Temple's bound by hand for the lowest S level of charges −2, −1, +7 with masses 1, 1, ∞

Particles 1, 2 and 3 have charges −2, −1, +7 and masses 1, 1, ∞, and move in continuous space. With ħ = 1,
H = p₁²/2 + p₂²/2 − 14/r₁ − 7/r₂ + 2/r₁₂,
where r₁ and r₂ are measured from particle 3.
The S sector has L = 0 and even parity. Its continuum starts at E∞ = −98, the 1s energy of the pair (1, 3). Enclose its lowest level E₁ with a single exponential, relative to the binding energy B = E∞ − E₁.

Bounds are rounded outwards (lower ones down, upper ones up). Gaps and the final percentages come from the printed numbers.

The next level. Removing the positive term 2/r₁₂ lowers the first levels to −122.5 (1s1s), −833/8 (1s2s) and −100.72… (1s3s). On 1s1s and 1s2s, r₁₂ has the matrix D ≈ [0.2447, −0.07414; −0.07414, 0.8655], and by Cauchy–Schwarz 1/r₁₂ is at least the operator that is D⁻¹ on them and 0 elsewhere (Bazley's projection). Adding 2D⁻¹ to their energies gives [−114.11, 0.72; 0.72, −101.75], with eigenvalues −114.15 and −101.71. 1s3s and the higher states stay put, so, rounding down, E₂ ≥ −101.8. With no level in between, (H − E₁)(H + 101.8) ≥ 0, which is Temple's E₁ ≥ ⟨H⟩ − σ²/(−101.8 − ⟨H⟩) for a state with ⟨H⟩ < −101.8 and variance σ².

An uncorrelated function. Take φ = exp(−14r₁ − 6r₂), with θᵢ the angle at particle i:
Hφ/φ = −116 − 1/r₂ + 2/r₁₂.
Here ⟨1/r₂⟩ = 6 and ⟨1/r₁₂⟩ = 5.082, so ⟨H⟩ ≈ −116.000 − 6.000 + 10.164 = −111.836, which rounds up to −111.83. Also ⟨1/r₁₂²⟩ = 127.89 − 97.2405 ln(7/3) ≈ 45.50, ⟨1/r₂²⟩ = 72 and ⟨1/(r₂r₁₂)⟩ = 42.84. The covariances of 1/r₂ and 1/r₁₂ are
[36.00, 12.35; 12.35, 19.67].
Weighted by the coefficients in Hφ/φ, the diagonal gives 36.0 + 78.7 and the cross terms −49.4, so σ² ≈ 65.3. Subtracting 65.3/10.03 gives −118.35 ≤ E₁ ≤ −111.83.

A correlated function. Take φ = exp(−14r₁ − 6.5r₂ + 0.5r₁₂):
Hφ/φ = −119.375 − 0.5/r₂ + 1/r₁₂ + 7 cos θ₁ + 3.25 cos θ₂.
Here ⟨1/r₂⟩ = 32226/5303, ⟨1/r₁₂⟩ = 26514/5303, ⟨cos θ₁⟩ = 8333/21212 and ⟨cos θ₂⟩ = 4487/5303, so ⟨H⟩ ≈ −119.375 − 3.038 + 5.000 + 2.750 + 2.750 = −111.913, which rounds up to −111.91. The covariances of 1/r₂, 1/r₁₂, cos θ₁ and cos θ₂ are
[37.72, 12.20, 0.8715, −0.7870; 12.20, 18.58, −0.2291, −0.4934; 0.8715, −0.2291, 0.2833, −0.03524; −0.7870, −0.4934, −0.03524, 0.07586].
Weighted by the coefficients in Hφ/φ, the diagonal gives 9.43 + 18.58 + 13.88 + 0.80 and the cross terms −23.76, so σ² ≈ 18.93. Subtracting 18.93/10.11 gives −113.79 ≤ E₁ ≤ −111.91.

For scale, a separate calculation with 91 Hylleraas terms gives −112.03859 ≤ E₁ ≤ −112.03797, whose upper end gives B ≈ 14.0. These are several choices of exp(−αr₁ − βr₂ + γr₁₂), some tuned on a coarse grid:
choice | α, β, γ | E₁ ≤ | σ² | E₁ ≥ | gap/B
hydrogenic | 14, 7, 0 | −111.09 | 96.9 | −121.53 | 0.75
tuned for ⟨H⟩ at γ = 0 | 14, 5.5, 0 | −111.87 | 70.5 | −118.88 | 0.50
tuned for Temple at γ = 0 | 14, 6, 0 | −111.83 | 65.3 | −118.35 | 0.47
tuned for ⟨H⟩ | 14, 6, 0.4 | −111.98 | 27.55 | −114.69 | 0.19
tuned for Temple | 14, 6.5, 0.5 | −111.91 | 18.93 | −113.79 | 0.13
exact cusps | 14, 7, 1 | −111.66 | 50.8 | −116.82 | 0.37

One more term, ψ = (1 + t f) exp(−14r₁ − 6.5r₂ + 0.5r₁₂), with t chosen for the lower bound:
f | t | E₁ ≤ | σ² | E₁ ≥ | gap/B
r₁₂² | −0.27 | −111.862 | 16.8 | −113.54 | 0.12
r₁r₂ cos θ₃ | 0.81 | −111.93 | 14.4 | −113.36 | 0.10
r₂² | 1.2 | −111.969 | 16.9 | −113.64 | 0.12
The table leaves out f = r₁₂, (r₁ − r₂)², r₁r₂, r₁, r₂ and (r₁₂ − r₂), each of which removes under 3% of the lower bound's error. For f = r₁r₂ cos θ₃, in Lehmann's form, E₁ ≥ −101.8 + ‖(H + 101.8)ψ‖²/⟨ψ|H + 101.8|ψ⟩ ≈ −101.8 − (121.22 − 10.099t + 6.0227t²)/(10.114 + 0.046239t − 0.044547t²), which at t = 0.81 is at least −113.36.

Measured from −112.03797, that function's upper bound is 0.77% of B higher and its lower bound 9.4% lower, against 75% without repulsion. Bazley's small matrix itself gives E₁ ≥ −114.2, which is 15% lower.